Lattice gas on the layered tetragonal lattice, with V₁, V₂, V₄, W₁ and W₂

The infinite layered tetragonal lattice consists of the integer points (x, y, z), with metric R² = 2x² + 2y² + 3z². Each site has an occupation n = 0 or 1, and H = Σ V nᵢnⱼ + Σ W nᵢnⱼnₖ, counting each pair once, with couplings labelled by symmetry class. W₁ acts on every image of the right triangle (0,0,0), (1,0,0), (0,1,0) (4 per site). W₂ acts on every image of the right triangle (0,0,0), (1,0,0), (0,0,1) (8 per site).

class | R² | example | pairs per site
1 | 2 | (0,0,0) to (1,0,0) | 2
2 | 3 | (0,0,0) to (0,0,1) | 1
4 | 5 | (0,0,0) to (1,0,1) | 4

Bound the least energy per site E₀ at each density θ from 0 to 1, for (V₁, V₂, V₄, W₁, W₂) = (10, 8, 7, 3, −2), (3, 1, 1, −1, 1), (20, 13, 2, 2, 1), (3, 1, −1, 1, 1) and (4, 2, 1, 1, 1).

With spatial averages θ = ⟨n⟩, P = ⟨nᵢnⱼ⟩ and T = ⟨nᵢnⱼnₖ⟩, the energy per site is E = 2V₁P₁ + V₂P₂ + 4V₄P₄ + 4W₁T₁ + 8W₂T₂. An inequality that holds in every state of a small cluster can be averaged over all the cluster's symmetry images. That makes it a linear constraint on these moments in any configuration, periodic or not. Below, a, b, c, … are the values on a cluster's sites, in order, and brackets give the classes of their pairs. Coexisting domains of two structures attain the chord between their points (θ, E). Kanamori's method proves a chord to be E₀ by writing E minus the chord as a sum of nonnegative terms.

For (10, 8, 7, 3, −2), E = 20P₁ + 8P₂ + 28P₄ + 12T₁ − 16T₂. A search of periodic cells suggests these structures, with moments (θ, P₁, P₂, P₄, T₁, T₂):
I: the empty lattice; (0, 0, 0, 0, 0, 0); E = 0
II: particles only where 2x + 2y + z ≡ 0 mod 4 (4-site cell, space group I4/mmm); (1/4, 0, 0, 0, 0, 0); E = 0
III: particles only where x + y ≡ 0 mod 2 (2-site cell, space group P4/mmm); (1/2, 0, 1/2, 0, 0, 0); E = 4
IV: vacancies only at (0,0,0), with periods (0,0,1), (2,0,0), (0,2,0) (4-site cell, space group P4/mmm); (3/4, 1/2, 3/4, 1/2, 1/4, 1/2); E = 25
V: the full lattice; (1, 1, 1, 1, 1, 1); E = 52

On the right triangle a (0,0,0), b (1,0,0), c (0,0,1) [bc in class 4; abc in T₂], L₁ = ⟨bc(1−a)⟩ = P₄ − T₂ ≥ 0.
Chord I–II is exact, as E = 16L₁ + 20P₁ + 8P₂ + 12P₄ + 12T₁ ≥ 0.
On the rectangle a (0,0,0), b (1,0,0), c (0,0,1), d (1,0,1) [ab, cd in class 1; ac, bd in 2; ad, bc in 4], the integer N = a+b+c+d has ⟨N⟩ = 4θ and ⟨N²⟩ = 4θ + 4P₁ + 4P₂ + 4P₄, so (N−1)(N−2) ≥ 0 gives L₂ = 1 − 4θ + 2P₁ + 2P₂ + 2P₄ ≥ 0.
Chord II–III is exact, as E − (16θ − 4) = 16L₁ + 4L₂ + 12P₁ + 4P₄ + 12T₁ ≥ 0.
On (0,0,0), (1,0,1) [in class 4], L₃ = ⟨(1−a)(1−b)⟩ = 1 − 2θ + P₄ ≥ 0.
On (0,0,0), (1,0,0) [in class 1], L₄ = ⟨(1−a)(1−b)⟩ = 1 − 2θ + P₁ ≥ 0.
On (0,0,0), (1,0,0), (0,0,1) [ab in 1; ac in 2; bc in 4; abc in T₂], L₅ = ⟨(1−a)(1−b)(1−c)⟩ = 1 − 3θ + P₁ + P₂ + P₄ − T₂ ≥ 0.
On the square a (0,0,0), b (1,0,0), c (0,1,0), d (1,1,0), add these lines, whose means follow the arrows:
  −(a + b + c + d) → −4θ
  abc + abd + acd + bcd → 4T₁
Over 2⁴ states the least sum is −2, so L₆ = 1 − 2θ + 2T₁ ≥ 0.
Chord III–IV is exact, as E − (84θ − 38) = 8L₁ + 12L₃ + 12L₄ + 8L₅ + 6L₆ ≥ 0.
On (0,0,0), (1,0,0), (0,1,0) [ab, ac in class 1; abc in T₁], L₇ = ⟨a(1−b)(1−c)⟩ = θ − 2P₁ + T₁ ≥ 0.
Chord IV–V is exact, as E − (108θ − 56) = 8L₁ + 12L₃ + 36L₄ + 8L₅ + 12L₇ ≥ 0.

So at chemical potential μ the ground state has θ = 1/4 for 0 < μ < 16, θ = 1/2 for 16 < μ < 84 and θ = 3/4 for 84 < μ < 108. A linear program at fixed θ also bounds E₀, starting from the range that the one-site moment leaves each term alone (Fréchet's inequalities). The table gives its bound at the θ of II, III and IV as larger clusters are admitted, and the worst gap there, relative to the 19/2 by which III beats a random arrangement with the same θ, which has E = 27/2.

θ | 1/4 | 1/2 | 3/4 | gap
each term alone (Fréchet) | −4 | −8 | 19 | 126%
plus L on ≤ 3 sites | 0 | 4 | 25 | 0
plus L on ≤ 4 sites | 0 | 4 | 25 | 0

For (3, 1, 1, −1, 1), E = 6P₁ + P₂ + 4P₄ − 4T₁ + 8T₂. The candidates are:
I: θ = 0, E = 0
II: θ = 1/4, E = 0
III: θ = 1/2, E = 1/2
VI: vacancies only where 2x + 2y + z ≡ 0 mod 4 (4-site cell, space group I4/mmm); (3/4, 1/2, 1/2, 1/2, 1/2, 1/4); E = 11/2
V: θ = 1, E = 15

On the sites of L₇, ⟨ab(1−c) + ac(1−b)⟩ = 2P₁ − 2T₁, so L₈ = P₁ − T₁ ≥ 0.
Chord I–II is exact, as E = 4L₈ + 2P₁ + P₂ + 4P₄ + 8T₂ ≥ 0.
Chord II–III is exact, as E − (2θ − 1/2) = (1/2)L₂ + 4L₈ + P₁ + 3P₄ + 8T₂ ≥ 0.
On the rectangle a (0,0,0), b (1,0,0), c (0,0,1), d (1,0,1), add:
  a + b + c + d → 4θ
  −2(ab + cd) → −4P₁
  −2(ac + bd) → −4P₂
  −2(ad + bc) → −4P₄
  3(abc + abd + acd + bcd) → 12T₂
Over 2⁴ states the least sum is 0, so L₉ = θ − P₁ − P₂ − P₄ + 3T₂ ≥ 0.
Chord III–VI is exact, as E − (20θ − 19/2) = 3L₃ + L₄ + (11/2)L₅ + 4L₈ + (9/2)L₉ ≥ 0.
On (0,0,0), (1,0,0), (0,0,1) [ab in 1; bc in 4; abc in T₂], L₁₀ = ⟨b(1−a)(1−c)⟩ = θ − P₁ − P₄ + T₂ ≥ 0.
Chord VI–V is exact, as E − (38θ − 23) = 12L₃ + 10L₄ + L₅ + 4L₈ + 9L₁₀ ≥ 0.
So θ = 1/4 for 0 < μ < 2, θ = 1/2 for 2 < μ < 20 and θ = 3/4 for 20 < μ < 38. At θ = 1/2 the linear program's bound, with Fréchet's inequalities always kept, drops from 1/2 to −3/2 without L₈. No other single L matters there.

For (20, 13, 2, 2, 1), E = 40P₁ + 13P₂ + 8P₄ + 8T₁ + 8T₂. The candidates are:
I: θ = 0, E = 0
II: θ = 1/4, E = 0
VII: particles only where x + y + z ≡ 0 mod 2 (2-site cell, space group I4/mmm); (1/2, 0, 0, 1/2, 0, 0); E = 4
VIII: vacancies only at (0,0,0), with periods (1,1,1), (1,−1,1), (−1,1,1) (4-site cell, space group I4/mmm); (3/4, 1/2, 1/2, 1/2, 1/4, 1/4); E = 69/2
V: θ = 1, E = 77

Chord I–II is exact, as E = 40P₁ + 13P₂ + 8P₄ + 8T₁ + 8T₂ ≥ 0.
Chord II–VII is exact, as E − (16θ − 4) = 4L₂ + 32P₁ + 5P₂ + 8T₁ + 8T₂ ≥ 0.
Chord VII–VIII is exact, as E − (122θ − 57) = 32L₄ + 21L₅ + 4L₆ + 8L₉ + 5L₁₀ ≥ 0.
Chord VIII–V is exact, as E − (170θ − 93) = 16L₃ + 64L₄ + 13L₅ + 8L₇ + 21L₁₀ ≥ 0.
So θ = 1/4 for 0 < μ < 16, θ = 1/2 for 16 < μ < 122 and θ = 3/4 for 122 < μ < 170.

For (3, 1, −1, 1, 1), E = 6P₁ + P₂ − 4P₄ + 4T₁ + 8T₂. The candidates are:
I: θ = 0, E = 0
VII: θ = 1/2, E = −2
VIII: θ = 3/4, E = 9/2
V: θ = 1, E = 15

Chord I–VII is exact, as E + 4θ = 4L₁₀ + 10P₁ + P₂ + 4T₁ + 4T₂ ≥ 0.
Chord VII–VIII is exact, as E − (26θ − 15) = 10L₄ + 3L₅ + 2L₆ + 2L₉ + 5L₁₀ ≥ 0.
Chord VIII–V is exact, as E − (42θ − 27) = 4L₃ + 22L₄ + L₅ + 4L₇ + 9L₁₀ ≥ 0.
So θ = 1/2 for −4 < μ < 26 and θ = 3/4 for 26 < μ < 42.

For (4, 2, 1, 1, 1), E = 8P₁ + 2P₂ + 4P₄ + 4T₁ + 8T₂. The candidates are:
I: θ = 0, E = 0
II: θ = 1/4, E = 0
III: θ = 1/2, E = 1
VIII: θ = 3/4, E = 10
V: θ = 1, E = 26

Chord I–II is exact, as E = 8P₁ + 2P₂ + 4P₄ + 4T₁ + 8T₂ ≥ 0.
Chord II–III is exact, as E − (4θ − 1) = L₂ + 6P₁ + 2P₄ + 4T₁ + 8T₂ ≥ 0.
Chord III–VIII is exact, as E − (36θ − 17) = 2L₃ + 6L₄ + 7L₅ + 2L₆ + 5L₉ ≥ 0.
Chord VIII–V is exact, as E − (64θ − 38) = 12L₃ + 24L₄ + 2L₅ + 4L₇ + 10L₁₀ ≥ 0.
So θ = 1/4 for 0 < μ < 4, θ = 1/2 for 4 < μ < 36 and θ = 3/4 for 36 < μ < 64.

The searches whose results were kept took 1 s.